Temple and Schur bounds for Fe₄ as a sulfide-bridged chain

Sites 1, 4 are Fe³⁺ (s = 5/2); sites 2, 3 are Fe²⁺ (s = 2). H = Σ J Sᵢ·Sⱼ over 3 bonds (model values, cm⁻¹):
J = 170 on 2–3
J = 150 on 3–4
J = 100 on 1–2
Bound E(S), the lowest energy of total spin S, and find the ground state's spin.

Bounds are rounded outwards (lower ones down, upper ones up), and the squared elements w and the terms of Schur's sum are rounded up. Errors and differences come from the printed numbers.

With S(…) summing spins, H is H₀ = 150 S(2,4)·S₃ plus V = 100 S₁·S₂ + 20 S₂·S₃. If S(2,4) and S(2,3,4) have spins a and b, H₀ has Kambe's levels ε = −75 a(a+1) + 75 b(b+1) − 450. Piece by piece,
  20 S₂·S(1,3) ≥ −20×2×(9/2 + 1) = −220
  80 S₁·S₂ ≥ −80×2×(5/2 + 1) = −560
Pairs in several pieces get their full J: 80 + 20 = 100 on 1–2. So V ≥ −220 − 560 = −780.

By Weyl, a sector's nth level is at least its nth ε − 780; ρ is this bound for n = 2. Its first Kambe state has ⟨H⟩ = η ≥ E, where each bond of V adds J × projection factors × the dot product of the groups it joins. V's squared elements w to other states follow from 6j symbols, and only nonzero ones are listed. Temple gives E ≥ η − Σw/(ρ − η) if η < ρ. The Schur complement gives E ≥ L if L < ρ and Σ w/(ε − 780 − L) ≤ η − L.

S = 0, 5 multiplets: (a, b) = (9/2, 5/2) at ε = −1650, (7/2, 5/2) at −975, (5/2, 5/2) at −450, (3/2, 5/2) at −75, …
  η = −1650 + 100×(44/63)×(−35/4) + 20×(4/9)×(−11) = −21230/9, between −2358.89 and −2358.88, and ρ = −1755.
  To (7/2, 5/2) at −975: w = (100 − 20)²×125/81 < 9877
  Temple: E ≥ −2358.89 − 9877/603.88 ≥ −2375.3.
  Schur: L = −2374.9 works, as 9877/619.9 ≤ 15.94 ≤ 16.01.

S = 1, 13 multiplets: (a, b) = (9/2, 5/2) at ε = −1650, (7/2, 3/2) at −1350, (9/2, 7/2) at −1125, (7/2, 5/2) at −975, …
  η = −1650 + 100×(44/63)×(−31/4) + 20×(4/9)×(−11) = −48070/21, between −2289.05 and −2289.04, and ρ = −2130.
  To (7/2, 3/2) at −1350: w = 100²×35/27 < 12963
  To (9/2, 7/2) at −1125: w = 100²×1760/3969 < 4435
  To (7/2, 5/2) at −975: w = (31×100 − 35×20)²×5/3969 < 7257
  To (7/2, 7/2) at −450: w = 100²×25/3969 < 62.99
  Temple: E ≥ −2289.05 − 24717.99/159.04 ≥ −2444.5, worse than Weyl's −2430.
  Schur: L = −2365.7 works, as 12963/235.7 + 4435/460.7 + 7257/610.7 + 62.99/1135.7 ≤ 55 + 9.63 + 11.89 + 0.06 = 76.58 ≤ 76.65.

S = 2, 18 multiplets: (a, b) = (9/2, 5/2) at ε = −1650, (7/2, 3/2) at −1350, (9/2, 7/2) at −1125, (5/2, 1/2) at −1050, …
  η = −1650 + 100×(44/63)×(−23/4) + 20×(4/9)×(−11), between −2149.37 and −2149.36, and ρ = −2130.
  To (7/2, 3/2) at −1350: w = 100²×10/3 < 33334
  To (9/2, 7/2) at −1125: w = 100²×176/147 < 11973
  To (7/2, 5/2) at −975: w = (23×100 − 35×20)²×5/3969 < 3225
  To (7/2, 7/2) at −450: w = 100²×5/294 < 170.1
  Temple: E ≥ −2149.37 − 48702.1/19.36 ≥ −4665.0, worse than Weyl's −2430.
  Schur: L = −2340.8 works, as 33334/210.8 + 11973/435.8 + 3225/585.8 + 170.1/1110.8 ≤ 158.14 + 27.48 + 5.51 + 0.16 = 191.29 ≤ 191.43.

S = 3, 20 multiplets: (a, b) = (9/2, 5/2) at ε = −1650, (7/2, 3/2) at −1350, (9/2, 7/2) at −1125, (5/2, 1/2) at −1050, …
  η = −1650 + 100×(44/63)×(−11/4) + 20×(4/9)×(−11), between −1939.85 and −1939.84, and ρ = −2130.
  To (7/2, 3/2) at −1350: w = 100²×5 = 50000
  To (9/2, 7/2) at −1125: w = 100²×880/441 < 19955
  To (7/2, 5/2) at −975: w = (11×100 − 35×20)²×5/3969 < 201.6
  To (7/2, 7/2) at −450: w = 100²×25/882 < 283.5
  Temple fails, as η ≥ ρ.
  Schur: L = −2294.9 works, as 50000/164.9 + 19955/389.9 + 201.6/539.9 + 283.5/1064.9 ≤ 303.22 + 51.18 + 0.38 + 0.27 = 355.05 ≤ 355.05.

Diagonalization certifies −2369.3951 ≤ E(0) ≤ −2369.3950. Errors from that upper end, relative to η − E ≈ −2358.88 + 2369.395 = 10.515, with Schur and Ritz keeping the lowest Kambe states exactly:
  Weyl: ≥ −2430 (576%)
  Temple: ≥ −2375.3 (56%)
  1 state: ≥ −2374.9 (52%), ≤ −2358.88 (100%)
  2 states: ≥ −2369.495 (0.95%), ≤ −2369.18 (2.0%)
  3 states: ≥ −2369.3966 (0.015%), ≤ −2369.3920 (0.029%)
Second-order perturbation theory, −2358.88 − 9877/675 ≈ −2373.5, is too low by 39% of η − E.

For other spins Weyl gives E(4) ≥ −2430 from (9/2, 5/2), E(5) ≥ −2430 from (9/2, 5/2), E(6) ≥ −1905 from (9/2, 7/2), and no less for the rest. Schur improves that to E(4) ≥ −2225.6 and E(5) ≥ −1940.7. So S = 0 is lowest, by between −2365.7 + 2369.395 = 3.695 and −2289.04 + 2369.3951 = 80.3551 cm⁻¹.